CO₄³⁷⁺ as a bow tie: a lower bound from the local energy, built term by term

An electron moves around these fixed nuclei, with positions (x, y, z) in bohr:
  1: charge 6 at (0, 0, 0)
  2: charge 8 at (0.278, 0.128, 0)
  3: charge 8 at (0.278, −0.128, 0)
  4: charge 8 at (−0.278, 0.128, 0)
  5: charge 8 at (−0.278, −0.128, 0)
E is the ground-state energy. In atomic units, without the constant repulsion between the nuclei, H = −∇²/2 + V, where V is the sum over the nuclei of −(charge)/(distance from the nucleus). Write Δ for ∇².
A variational calculation with many Gaussians gives E ≈ −127.46 (computed). The task is to prove a lower bound without a basis set.

Terms that are alike share a coefficient, and are written as sums:
  Σ is over all the nuclei
  Σ_A is over nucleus 1
  Σ_B is over nuclei 2, 3, 4 and 5
  Σ_K is over the pairs (2, 3) and (4, 5), 0.26 apart
  Σ_L is over the pairs (1, 2), (1, 3), (1, 4) and (1, 5), 0.31 apart
  Σ_T is over the triples (1, 2, 3) and (1, 4, 5)
Inside a sum, a, b and d are the electron's distances from the first, second and third nucleus. So |∇a| = 1 and Δa = 2/a, and c = ∇a·∇b is the cosine of the angle between the directions to the two nuclei. Also r² = x² + y² + z².

The local energy of φ = exp(−S) is
  W = Hφ/φ = V + ΔS/2 − |∇S|²/2.
For any state ψ, integration by parts gives ⟨ψ|H − W|ψ⟩ = ∫|∇ψ − ψ∇φ/φ|²/2 ≥ 0, so E ≥ inf W (Barta's inequality). Here S must be finite inside the region. It may have cusps, but no kink across a surface, which would add a delta function to W. W is concave in the coefficients of S, so optimizing them is a convex problem with one constraint for each configuration, and only a few constraints are active. Adding a multiple of f to S changes W at the rate Δf/2 − ∇S·∇f. It can raise the best bound by at most its coefficient times the sum of these rates, weighted by the active constraints' Lagrange multipliers. Limits are for ε → 0⁺. Where W diverges, the constraint is that its leading coefficient is not negative, and the rates are those of that coefficient. The rates use the printed coefficients. Multipliers and optimized values are only computed. The multipliers add up to 1, apart from those where W diverges, and negligible ones are left out. “Proved” means that W ≥ the bound was verified for all configurations by interval arithmetic on boxes, with 1/r as a coordinate far away, and with each pole bounded through its coefficient. Proved bounds are rounded down, and the gaps and their percentages come from the bounds and E as printed.

Start with S = α Σ_A(a) + β Σ_B(a), a product of orbitals on all the nuclei. W's poles at the nuclei must not be negative, so α ≥ 6 and β ≥ 8. But far away all the ∇a are parallel, so |∇S|² tends to at least 1444, and the best bound is only −722. S needs each cusp only near its own nucleus.

Each new term comes from a scan of simple ones, with additive constants sized from the variational calculation. Every candidate in turn is added, with all the coefficients roughly optimized, and one is picked by how close its bound comes to the computed E, with a penalty for a long formula. The other candidates shown are sampled afterwards, favouring those that gain, but leaving out any that beat it or nearly tie. Pairs of the candidates shown are tried too, though some may be skipped. A pair is kept only if it looks clearly better than those tried that include the term picked and have no tiny coefficient. The search also tries dropping a term that it added earlier, or changing any additive constant in it. These tries are reported only when they are adopted.

Round 1. About 160 candidates are tried for a term γf, including these:
  f = x²/(0.03 + r²)², Δf = 2/(0.03 + r²)² − 28x²/(0.03 + r²)³ + 24r²x²/(0.03 + r²)⁴.
  f = ln(1.5 Σ_A(exp(−6a)) + Σ_B(exp(−6a))).
  f = Σ_A(ln(0.1 + a²)), Δf = Σ_A(6/(0.1 + a²) − 4a²/(0.1 + a²)²).
  f = Σ_A(a²/(0.5 + a)), Δf = Σ_A(6/(0.5 + a) − 6a/(0.5 + a)² + 2a²/(0.5 + a)³).
  f = Σ_K(ln(a + b)), Δf = Σ_K(2/(a(a + b)) + 2/(b(a + b)) − 2(1 + c)/(a + b)²).
  f = x²/(0.1 + r²), Δf = 2/(0.1 + r²) − 14x²/(0.1 + r²)² + 8r²x²/(0.1 + r²)³.
With all the coefficients optimized again:
  f | best γ | bound
  x²/(0.03 + r²)² | no gain (meaning under about 1% of what is left to gain)
  ln(1.5 Σ_A(exp(−6a)) + Σ_B(exp(−6a))) | −1.9 | −130.6
  Σ_A(ln(0.1 + a²)) | no gain
  Σ_A(a²/(0.5 + a)) | −44 | −161.6
  Σ_K(ln(a + b)) | 4.0 | −288.9
  x²/(0.1 + r²) | no gain
Keep ln(1.5 Σ_A(exp(−6a)) + Σ_B(exp(−6a))), so that S = α Σ_A(a) + β Σ_B(a) + γ ln(1.5 Σ_A(exp(−6a)) + Σ_B(exp(−6a))).
With γ = −1.9, β = 0.99 and α = −1.99, E ≥ −130.7 is proved, which leaves a gap of 3.2 to the computed E.
At the optimum, the active constraints are:
  (1) (0.17, 0, 0.05), 0.17 from nuclei 2 and 3: multiplier 0.67
  (2) (0.33, 0.19, 0), 0.081 from nucleus 2: multiplier 0.33
  (3) (ε, 0, 0), on nucleus 1: εW → α − 4.21γ − 6 (to three digits), multiplier 0.15

Round 2. About 140 candidates are tried for a term δf, including these:
  f = Σ_L(ln(a² + b²)), Δf = Σ_L(12/(a² + b²) − 4a²/(a² + b²)² − 4b²/(a² + b²)² − 8abc/(a² + b²)²).
  f = Σ_B(ln(0.1 + a²)), Δf = Σ_B(6/(0.1 + a²) − 4a²/(0.1 + a²)²).
  f = Σ_L(ab/(a + b)), Δf = Σ_L(2a/(b(a + b)) + 2b/(a(a + b)) + 2c/(a + b) − 2a(2 + c)/(a + b)² − 2b(2 + c)/(a + b)² + 4ab(1 + c)/(a + b)³).
  f = Σ_K(1/(0.03 + ab)), Δf = Σ_K(−2a/(b(0.03 + ab)²) − 2b/(a(0.03 + ab)²) − 2c/(0.03 + ab)² + 2a²/(0.03 + ab)³ + 2b²/(0.03 + ab)³ + 4abc/(0.03 + ab)³).
  f = Σ_K((a − b)²/(a + b)²), Δf = Σ_K(4(a − b)/(a(a + b)²) − 4(a − b)/(b(a + b)²) + 4(1 − c)/(a + b)² − 4(a − b)²/(a(a + b)³) − 4(a − b)²/(b(a + b)³) + 12(1 + c)(a − b)²/(a + b)⁴).
  f = Σ_K(1/(0.01 + ab)), Δf = Σ_K(−2a/(b(0.01 + ab)²) − 2b/(a(0.01 + ab)²) − 2c/(0.01 + ab)² + 2a²/(0.01 + ab)³ + 2b²/(0.01 + ab)³ + 4abc/(0.01 + ab)³).
One more from the sample is left out, because its weighted sum of rates is unreliable.
With all the coefficients optimized again:
  f | rates at (1), (2), (3) | weighted sum | best δ | bound
  Σ_L(ln(a² + b²)) | 150, −170, 0 | 44 | 0.010 | −130.4
  Σ_B(ln(0.1 + a²)) | 41, −62, 0 | 7.0 | 0.22 | −129.6
  Σ_L(ab/(a + b)) | 4.63, −15.6, 4.00 | −1.4 | −0.14 | −130.5
  Σ_K(1/(0.03 + ab)) | −180, 890, 0 | 170 | 0.0029 | −130.1
  Σ_K((a − b)²/(a + b)²) | 18, 18, 0 | 18 | 0.044 | −129.9
  Σ_K(1/(0.01 + ab)) | −140, 3200, 0 | 960 | 0.00025 | −130.3
Keep Σ_B(ln(0.1 + a²)), so that S = α Σ_A(a) + β Σ_B(a) + γ ln(1.5 Σ_A(exp(−6a)) + Σ_B(exp(−6a))) + δ Σ_B(ln(0.1 + a²)).
With δ = 0.2, γ = −1.95, β = 0.46 and α = −2.18, E ≥ −129.7 is proved, which leaves a gap of 2.2.
At the optimum, the active constraints are:
  (1) (0.192, 0, 0.132), 0.20 from nuclei 2 and 3: multiplier 0.51
  (2) (0, 0, 0.09), 0.090 from nucleus 1: multiplier 0.3
  (3) (0.276, 0.177, 0), 0.049 from nucleus 2: multiplier 0.19

Round 3. About 140 candidates are tried for a term ηf, including these:
  f = √(0.1 + r²), Δf = 3/√(0.1 + r²) − r²/((0.1 + r²)√(0.1 + r²)).
  f = z²/(0.1 + r²)², Δf = 2/(0.1 + r²)² − 28z²/(0.1 + r²)³ + 24r²z²/(0.1 + r²)⁴.
  f = Σ_K(1/(a + b)), Δf = Σ_K(−2/(a(a + b)²) − 2/(b(a + b)²) + 4(1 + c)/(a + b)³).
One more from the sample is left out, because its weighted sum of rates is unreliable.
With all the coefficients optimized again:
  f | rates at (1), (2), (3) | weighted sum | best η | bound
  √(0.1 + r²) | 0.44, 2.4, −2.9 | 0.39 | 0.89 | −129.49
  z²/(0.1 + r²)² | −66, −95, 23 | −58 | −0.0062 | −129.45
  Σ_K(1/(a + b)) | 36, 15, 90 | 40 | 0.014 | −129.25
Keep Σ_K(1/(a + b)), so that S = α Σ_A(a) + β Σ_B(a) + γ ln(1.5 Σ_A(exp(−6a)) + Σ_B(exp(−6a))) + δ Σ_B(ln(0.1 + a²)) + η Σ_K(1/(a + b)).
With η = 0.014, δ = 0.2, γ = −1.94, β = 0.535 and α = −2.16, E ≥ −129.34 is proved, which leaves a gap of 1.9.
At the optimum, the active constraints are:
  (1) (0.22, 0, 0.18), 0.23 from nuclei 2 and 3: multiplier 0.45
  (2) (0.18, 0, 0), 0.16 from nuclei 2 and 3: multiplier 0.4
  (3) (0.298, 0.185, 0), 0.060 from nucleus 2: multiplier 0.15
  (4) (0.278 + ε, 0.128, 0), on nucleus 2: εW → β − 3.96γ − 15.3η − 8 (to three digits), multiplier 0.68
  (5) (ε, 0, 0), on nucleus 1: εW → α − 4.21γ − 6 (to three digits), multiplier 0.68

Round 4. About 130 candidates are tried for a term ζf, including these:
  f = Σ_K(ln(0.03 + (a − b)²)), Δf = Σ_K(4(a − b)/(a(0.03 + (a − b)²)) − 4(a − b)/(b(0.03 + (a − b)²)) + 4(1 − c)/(0.03 + (a − b)²) + 8(a − b)²(c − 1)/(0.03 + (a − b)²)²).
  f = Σ_K((a − b)²), Δf = Σ_K(12 − 4a/b − 4b/a − 4c).
  f = z²/√(0.1 + r²), Δf = −7z²/((0.1 + r²)√(0.1 + r²)) + 3r²z²/((0.1 + r²)²√(0.1 + r²)) + 2/√(0.1 + r²).
  f = ln(0.03 Σ_A(exp(−4a)) + Σ_B(exp(−4a))).
  f = y²/(0.03 + r²), Δf = 2/(0.03 + r²) − 14y²/(0.03 + r²)² + 8r²y²/(0.03 + r²)³.
  f = ln(Σ(1/(0.3 + a)⁴)), for which, with m for the sum, ∇m = Σ((−4/(0.3 + a)⁵)∇a), Δm = Σ(20/(0.3 + a)⁶ − 8/(a(0.3 + a)⁵)) and Δf = Δm/m − |∇m|²/m².
With all the coefficients optimized again:
  f | rates at (1), (2), (3), (4), (5) | weighted sum | best ζ | bound
  Σ_K(ln(0.03 + (a − b)²)) | 49, 94, −81, −5.4, 0 | 44 | 0.0094 | −128.95
  Σ_K((a − b)²) | 1.5, 2.8, −6.7, −0.51, 0 | 0.44 | 0.15 | −129.22
  z²/√(0.1 + r²) | −5.7, 2.7, 2.1, 0, 0 | −1.2 | −0.16 | −129.14
  ln(0.03 Σ_A(exp(−4a)) + Σ_B(exp(−4a))) | 14.2, −13.9, 0.860, −2.56, −0.0995 | −0.85 | −0.038 | −129.23
  y²/(0.03 + r²) | 9.0, 16, −15, 0, 0 | 8.2 | 0.034 | −129.03
  ln(Σ(1/(0.3 + a)⁴)) | 38, −5.1, −12, −11, −11 | −1.7 | no gain
Keep Σ_K(ln(0.03 + (a − b)²)), so that S = α Σ_A(a) + β Σ_B(a) + γ ln(1.5 Σ_A(exp(−6a)) + Σ_B(exp(−6a))) + δ Σ_B(ln(0.1 + a²)) + η Σ_K(1/(a + b)) + ζ Σ_K(ln(0.03 + (a − b)²)).
With ζ = 0.01, η = 0.016, δ = 0.2, γ = −1.97, β = 0.5 and α = −2.225, E ≥ −129.01 is proved, which leaves a gap of 1.6.
At the optimum, the active constraints are:
  (1) (0.27, 0.16, 0.14), 0.14 from nucleus 2: multiplier 0.37
  (2) (0.188, 0.047, 0), 0.12 from nucleus 2: multiplier 0.36
  (3) (0, 0, 0.086), 0.086 from nucleus 1: multiplier 0.15
  (4) (0.29, 0.2, 0), 0.073 from nucleus 2: multiplier 0.12
  (5) (0.278 + ε, 0.128, 0), on nucleus 2: εW → β − 3.96γ − 15.3η − 5.36ζ − 8 (to three digits), multiplier 1.1

Round 5. About 120 candidates are tried for a term κf, including these:
  f = Σ_T(abd/(a + b + d)²).
  f = ln(30 Σ_A(exp(−10a)) + Σ_B(exp(−10a))).
  f = ln(0.7 Σ_A(exp(−10a)) + Σ_B(exp(−10a))).
  f = x²y²/(0.1 + r²)³, Δf = 2x²/(0.1 + r²)³ + 2y²/(0.1 + r²)³ − 66x²y²/(0.1 + r²)⁴ + 48r²x²y²/(0.1 + r²)⁵.
With all the coefficients optimized again:
  f | rates at (1), (2), (3), (4), (5) | weighted sum | best κ | bound
  Σ_T(abd/(a + b + d)²) | −1.35, 0.485, 0.435, −0.895, 0.248 | −0.094 | no gain
  ln(30 Σ_A(exp(−10a)) + Σ_B(exp(−10a))) | 58.1, −42.6, −41.5, 46.1, −4.02 | 1.0 | no gain
  ln(0.7 Σ_A(exp(−10a)) + Σ_B(exp(−10a))) | 44, −21, −8.8, −5.3, −9.0 | −3.1 | −0.073 | −128.81
  x²y²/(0.1 + r²)³ | −8.6, 7.9, 0, −30, 0 | −3.9 | −0.048 | −128.89
Keep ln(0.7 Σ_A(exp(−10a)) + Σ_B(exp(−10a))), so that S = α Σ_A(a) + β Σ_B(a) + γ ln(1.5 Σ_A(exp(−6a)) + Σ_B(exp(−6a))) + δ Σ_B(ln(0.1 + a²)) + η Σ_K(1/(a + b)) + ζ Σ_K(ln(0.03 + (a − b)²)) + κ ln(0.7 Σ_A(exp(−10a)) + Σ_B(exp(−10a))).
With κ = −0.07, ζ = 0.02, η = 0.02, δ = 0.2, γ = −1.825, β = 0.57 and α = −2.22, E ≥ −128.88 is proved, which leaves a gap of 1.4.
At the optimum, the active constraints are:
  (1) (0.171, 0.048, 0), 0.13 from nucleus 2: multiplier 0.38
  (2) (0.001, 0.055, 0.093), 0.11 from nucleus 1: multiplier 0.26
  (3) (0.31, 0.22, 0), 0.097 from nucleus 2: multiplier 0.25
  (4) (0.25, 0.11, 0.19), 0.19 from nucleus 2: multiplier 0.11
  (5) (0.278 + ε, 0.128, 0), on nucleus 2: εW → β − 3.96γ − 15.3η − 5.36ζ − 8.96κ − 8 (to three digits), multiplier 1.3

Round 6. About 110 candidates are tried for a term νf, including these:
  f = z²/(0.1 + r²), Δf = 2/(0.1 + r²) − 14z²/(0.1 + r²)² + 8r²z²/(0.1 + r²)³.
  f = √(0.03 + r²), Δf = 3/√(0.03 + r²) − r²/((0.03 + r²)√(0.03 + r²)).
  f = z²/(0.01 + r²), Δf = 2/(0.01 + r²) − 14z²/(0.01 + r²)² + 8r²z²/(0.01 + r²)³.
  f = Σ_L((a − b)²), Δf = Σ_L(12 − 4a/b − 4b/a − 4c).
With all the coefficients optimized again:
  f | rates at (1), (2), (3), (4), (5) | weighted sum | best ν | bound
  z²/(0.1 + r²) | 7.6, −5.5, 4.1, −12, 0 | 1.2 | no gain
  √(0.03 + r²) | 5.2, 2.7, −7.2, −4.4, 0 | 0.39 | 0.092 | −128.80
  z²/(0.01 + r²) | 24, −70, 6.5, −17, 0 | −9.3 | no gain
  Σ_L((a − b)²) | 2.4, 3.3, −1.2, 3.2, −0.61 | 1.0 | 0.49 | −128.58
Keep Σ_L((a − b)²), so that S = α Σ_A(a) + β Σ_B(a) + γ ln(1.5 Σ_A(exp(−6a)) + Σ_B(exp(−6a))) + δ Σ_B(ln(0.1 + a²)) + η Σ_K(1/(a + b)) + ζ Σ_K(ln(0.03 + (a − b)²)) + κ ln(0.7 Σ_A(exp(−10a)) + Σ_B(exp(−10a))) + ν Σ_L((a − b)²).
With ν = 0.5, κ = −0.12, ζ = 0.03, η = 0.018, δ = 0.19, γ = −1.884, β = 0.211 and α = −1.65, E ≥ −128.61 is proved, which leaves a gap of 1.2.
At the optimum, the active constraints with the largest multipliers, apart from those where W diverges, are:
  (1) (0.176, 0.053, 0), 0.13 from nucleus 2: multiplier 0.435
  (2) (0.23, 0.09, 0.18), 0.19 from nucleus 2: multiplier 0.27
  (3) (0.34, 0.18, 0), 0.081 from nucleus 2: multiplier 0.15
  (4) (0, 0.12, 0.14), 0.18 from nucleus 1: multiplier 0.14

Round 7. About 90 candidates are tried for a term τf, including these:
  f = Σ_L(ln(0.01 + ab)), Δf = Σ_L(2a/(b(0.01 + ab)) + 2b/(a(0.01 + ab)) + 2c/(0.01 + ab) − a²/(0.01 + ab)² − b²/(0.01 + ab)² − 2abc/(0.01 + ab)²).
  f = Σ_K(ab/(a + b)), Δf = Σ_K(2a/(b(a + b)) + 2b/(a(a + b)) + 2c/(a + b) − 2a(2 + c)/(a + b)² − 2b(2 + c)/(a + b)² + 4ab(1 + c)/(a + b)³).
  f = Σ_L(1/(0.03 + ab)), Δf = Σ_L(−2a/(b(0.03 + ab)²) − 2b/(a(0.03 + ab)²) − 2c/(0.03 + ab)² + 2a²/(0.03 + ab)³ + 2b²/(0.03 + ab)³ + 4abc/(0.03 + ab)³).
  f = ln(Σ(1/(0.3 + a))), for which, with m for the sum, ∇m = Σ((−1/(0.3 + a)²)∇a), Δm = Σ(2/(0.3 + a)³ − 2/(a(0.3 + a)²)) and Δf = Δm/m − |∇m|²/m².
  f = Σ_L((a − b)⁴), Δf = Σ_L(8(a − b)³/a − 8(a − b)³/b + 24(1 − c)(a − b)²).
  f = ln(Σ(1/(0.1 + a))), for which, with m for the sum, ∇m = Σ((−1/(0.1 + a)²)∇a), Δm = Σ(2/(0.1 + a)³ − 2/(a(0.1 + a)²)) and Δf = Δm/m − |∇m|²/m².
With all the coefficients optimized again:
  f | best τ | bound
  Σ_L(ln(0.01 + ab)) | 0.0074 | −128.43
  Σ_K(ab/(a + b)) | no gain
  Σ_L(1/(0.03 + ab)) | −0.00054 | −128.41
  ln(Σ(1/(0.3 + a))) | −0.35 | −128.53
  Σ_L((a − b)⁴) | −0.69 | −128.34
  ln(Σ(1/(0.1 + a))) | −0.095 | −128.46
Keep Σ_L((a − b)⁴), so that S = α Σ_A(a) + β Σ_B(a) + γ ln(1.5 Σ_A(exp(−6a)) + Σ_B(exp(−6a))) + δ Σ_B(ln(0.1 + a²)) + η Σ_K(1/(a + b)) + ζ Σ_K(ln(0.03 + (a − b)²)) + κ ln(0.7 Σ_A(exp(−10a)) + Σ_B(exp(−10a))) + ν Σ_L((a − b)²) + τ Σ_L((a − b)⁴).
With τ = −0.7, ν = 0.7, κ = −0.13, ζ = 0.023, η = 0.012, δ = 0.2, γ = −1.876, β = 0.097 and α = −1.529, E ≥ −128.36 is proved, which leaves a gap of 0.90.

In all, S = −1.529 Σ_A(a) + 0.097 Σ_B(a) − 1.876 ln(1.5 Σ_A(exp(−6a)) + Σ_B(exp(−6a))) + 0.2 Σ_B(ln(0.1 + a²)) + 0.012 Σ_K(1/(a + b)) + 0.023 Σ_K(ln(0.03 + (a − b)²)) − 0.13 ln(0.7 Σ_A(exp(−10a)) + Σ_B(exp(−10a))) + 0.7 Σ_L((a − b)²) − 0.7 Σ_L((a − b)⁴)
gives E ≥ −128.36. The gap is 0.71% of the binding energy, −E.